Young-diagram inequalities for the SU(4) comb on a J₁–J₂ backbone

For each n ∈ ℤ, the sites aₙ and bₙ have four states (colours), P swaps two sites, and

H = Σₙ [2 P(aₙ, aₙ₊₁) + 4 P(aₙ, bₙ) + P(aₙ, aₙ₊₂)].

Bound the ground-state energy per cell, e, in exact rationals.

Bounds and percentage ranges are rounded outwards (lower ends down, upper ends up). The gap and percentages come from the printed bounds.

Averaged over n, let x = ⟨P(aₙ, aₙ₊₁)⟩, y = ⟨P(aₙ, bₙ)⟩ and z = ⟨P(aₙ, aₙ₊₂)⟩, so that e = 2x + 4y + z. A block here is two groups of sites, with one coupling inside each and one between them. The sum P(A) of all swaps in a group equals Σ(column − row) over the boxes of its Young diagram, which has at most four rows and is written by row lengths. The swaps across are P(A; B) = P(A ∪ B) − P(A) − P(B), and α⊗β → γ gives the diagrams of A, B and A ∪ B. A block's lowest level, averaged over its images under the lattice's symmetries, is a linear inequality on the means, and a linear program combines these.

Single bonds give x ≥ −1, y ≥ −1 and z ≥ −1, so e ≥ −2 − 4 − 1 = −7. Such blocks of three or four gain nothing in x, y and z alone.

Blocks of five sites:
- P(a₁, b₂, a₃, a₄; a₂) is least for [211]⊗[1] → [2111], at −5 + 2 = −3, so 2x + y + z ≥ −3 (the last optimum had −4).
Then e = (2x + y + z) + 3y ≥ −3 − 3 = −6. An optimal point is x = −2/3, y = −1, z = −2/3.

Blocks of up to six sites:
- P(a₁, a₂, b₃, a₄, a₅; a₃) is least for [221]⊗[1] → [2211], at −5 + 2 = −3, tied with [311]⊗[1] → [3111], so 2x + y + 2z ≥ −3 (was −11/3).
- 2P(a₁, a₃; a₂) − P(a₁, a₃) is least for [11]⊗[1] → [111], at 2(−3 + 1) − (−1) = −3, tied with [2]⊗[1] → [21], so 4x − z ≥ −3.
Then e = (3/5)(2x + y + 2z) + (1/5)(4x − z) + (17/5)y ≥ −9/5 − 3/5 − 17/5 = −29/5 = −5.8. An optimal point is x = −4/5, y = −1, z = −1/5.

Bring in the uncoupled p = ⟨P(aₙ, bₙ₊₁) + P(bₙ, aₙ₊₁)⟩/2, which must cancel in the end:
- P(a₁, b₂, b₃, a₄; a₂, a₃) is least for [211]⊗[2] → [2211], at −5 + 2 − 1 = −4, tied with [22]⊗[11] → [2211], [22]⊗[2] → [222] and [31]⊗[11] → [3111], so x + y + z + p ≥ −2.
- 2P(b₁, a₂; a₁) − P(b₁, a₂) is least for [11]⊗[1] → [111], at 2(−3 + 1) − (−1) = −3, tied with [2]⊗[1] → [21], so 2x + 2y − p ≥ −3.
Then e = (1/4)(2x + y + 2z) + (1/2)(x + y + z + p) + (1/2)(2x + 2y − p) + (9/4)y ≥ −3/4 − 1 − 3/2 − 9/4 = −11/2 = −5.5. An optimal point is x = −1/2, y = −1, z = −1/2, p = 0.

All two-group blocks of up to six among nine consecutive sites (ordered a₁, b₁, a₂, …), with 13 unknowns, stay at −11/2. The uncoupled p was picked with hindsight, by trying subsets of the means in this program's certificate.

From above, take products of antisymmetrized blocks. A swap is −1 inside one, and between blocks its mean is the chance of equal colours. Periods of 1, 2, 3 and 4 cells were searched.
- Single sites, repeated every three cells: give colour 1 to a₁, b₂, b₃, colour 2 to b₁, a₂ and colour 3 to a₃. Then x = 0, y = 0 and z = 0, so e ≤ 0.
- Pairs, repeated every two cells: antisymmetrize a₁b₁ in colours {1, 2} and a₂b₂ in colours {3, 4}. Then x = 0, y = −1 and z = 1/2, so e ≤ −7/2 = −3.5.
- Up to four sites, repeated every two cells: antisymmetrize a₁b₁a₂b₂ in a singlet. Then x = (−1 + 1/4)/2 = −3/8, y = −1 and z = 1/4, so e ≤ −9/2 = −4.5.

Numerically, weighted clusters of 8 sites certify e ≥ −4.900 (0.8 s), and a matrix-product state of bond dimension 32 certifies e ≤ −4.632 (4 s). The gap between the rational bounds −11/2 and −9/2 is 1.00, about 16% of the best upper bound's depth below the infinite-temperature energy of 1.75. By the numerical bounds, the rational lower bound's own error is 60 to 87% of that gap.

The matrix-product state has x = −0.4878, y = −0.9654, z = 0.2049 and p = −0.3245 (uncertified). Its excess over −11/2, which includes its own error, is the sum of each inequality's slack times its multiplier:

inequality | slack | multiplier | product
2x + y + 2z ≥ −3 | 1.4688 | 1/4 | 0.3672
x + y + z + p ≥ −2 | 0.4272 | 1/2 | 0.2136
2x + 2y − p ≥ −3 | 0.4181 | 1/2 | 0.2091
y ≥ −1 | 0.0346 | 9/4 | 0.0779

These products, from the rounded means, add up to 0.8678.

With coupling J on the z bonds, e = 2x + 4y + Jz. Leaving out the uncoupled pairs, the inequalities above give:

J | optimal x, y, z | e ≥
0 to 2 | −4/5, −1, −1/5 | −28/5 − (1/5)J
2 to 16 | 0, −1, −1 | −4 − J